Effective mass along ∇z from the ground state's density, in a hexagonal lattice with space group P6̄m2

In the infinite continuum, H = −∇² + (∇²√ρ)/√ρ has ground state √ρ, where

ρ = 1 + 0.2 C₁ − 0.2 C₂
C₁ = sin x − sin y − sin(x − y)
C₂ = [cos x + cos y + cos(x − y)] cos z

The coordinates are the phases of the reciprocal basis vectors, in which ∇² = ∂x² + ∂x∂y + ∂y² + 0.5∂z². For small k along ∇z the lowest band is φ|k|². Bound φ = m/m*, which is also a mean-field condensate's superfluid fraction at this density.

Bounds are rounded outwards (lower ones down, upper ones up). Percentages come from the printed numbers.

For periodic u, the state √ρ exp(iκ(z + u)) has energy κ²J, where J = ⟨ρ|∇(z + u)|²⟩ is a mean over the cell. The best u is exact to order κ², so φ = min J/0.5. Subdividing the cell proves 0.18 ≤ ρ ≤ 1.82, so φ ≥ 0.18. By Cauchy–Schwarz, any conserved current also gives a lower bound. A uniform one gives φ ≥ 1/⟨1/ρ⟩ ≥ 0.88, and straight streamlines (Leggett) the mean of each line's harmonic mean, φ ≥ 0.96. At fixed z, ρ averages to 1, so no u(z) improves on φ ≤ 1.

Any u has a residual r = ∇·ρ∇(z + u), and correcting it would lower J by exactly ⟨r (−∇·ρ∇)⁻¹ r⟩. Replacing ρ there by its extremes puts the minimum between J − R/0.18 and J − R/1.82, where R = ⟨r (−∇²)⁻¹ r⟩. These seven waves are needed, with −∇²f = tf:

wave | t | mean square
f₁ = [cos x + cos y + cos(x − y)] sin z | 1.5 | 3/4
f₂ = [sin x − sin y − sin(x − y)] sin z | 1.5 | 3/4
f₃ = sin 2z | 2 | 1/2
f₄ = [cos x + cos y + cos(x − y)] sin 2z | 3 | 3/4
f₅ = [sin 2x − sin 2y − sin(2x − 2y)] sin z | 4.5 | 3/4
f₆ = [cos(2x − y) + cos(x − 2y) + cos(x + y)] sin 2z | 5 | 3/4
f₇ = [cos 2x + cos 2y + cos(2x − 2y)] sin 2z | 6 | 3/4

∇z·∇C₁ = 0 and ∇z·∇C₂ = −0.5 f₁. So u = 0 has r = 0.1 f₁ and R = 0.1²×(3/4)/1.5 ≈ 0.005000, giving 0.944 ≤ φ ≤ 0.995, which gains nothing from below. Next vary u in f₁.

−∇·(C₁∇f₁) = −f₂ + (5/4) f₅
−∇·(C₂∇f₁) = (3/4) f₃ + (3/4) f₄ + (5/4) f₆ + (3/4) f₇

With coefficient c₁, J = 0.5 − 0.15 c₁ + 1.125 c₁². Near its minimum, u = 0.067 f₁ has J ≈ 0.49500 and
r = −0.0005 f₁ + 0.0134 f₂ + 0.01005 f₃ + 0.01005 f₄ − 0.01675 f₅ + 0.01675 f₆ + 0.01005 f₇.
Then R ≈ 0.000242 (its largest parts being 37% from f₂, 19% from f₅ and 17% from f₆), so 0.9873 ≤ φ ≤ 0.9898. The best u has the symmetry of ∇z·∇ρ, and all such waves up to a cutoff give:

symmetrized waves in u | J/0.5 ≤ | φ ≥ | φ ≤ | width/(1 − φ) | time
3 with t ≤ 1.5 | 0.9899 | 0.9880 | 0.9897 | 16% | 0.8 ms
7 with t ≤ 3.5 | 0.9898 | 0.9884 | 0.9896 | 11% | 0.7 ms
18 with t ≤ 7.5 | 0.989446 | 0.989392 | 0.989441 | 0.46% | 0.9 ms
42 with t ≤ 13.5 | 0.9894333 | 0.9894285 | 0.9894329 | 0.042% | 1 ms
98 with t ≤ 25.5 | 0.98943204 | 0.98943188 | 0.98943202 | 0.0013% | 3 ms

So 1.01068085 ≤ m*/m ≤ 1.01068100. Second order in ρ − 1 gives 1 − 0.005000/0.5, which is provably too high, by about 5.4% of 1 − φ. Along ∇x, φ lies in [0.9574, 0.9575], so that direction is heavier.

Changing the modulation gives:

ρ | second order | certified φ
1 + 0.1 C₁ − 0.1 C₂ | 0.9975 | [0.9974, 0.9975]
1 − 0.2 C₂ | 0.9900 | [0.9897, 0.9898]
1 + 0.2 C₁ | 1 | 1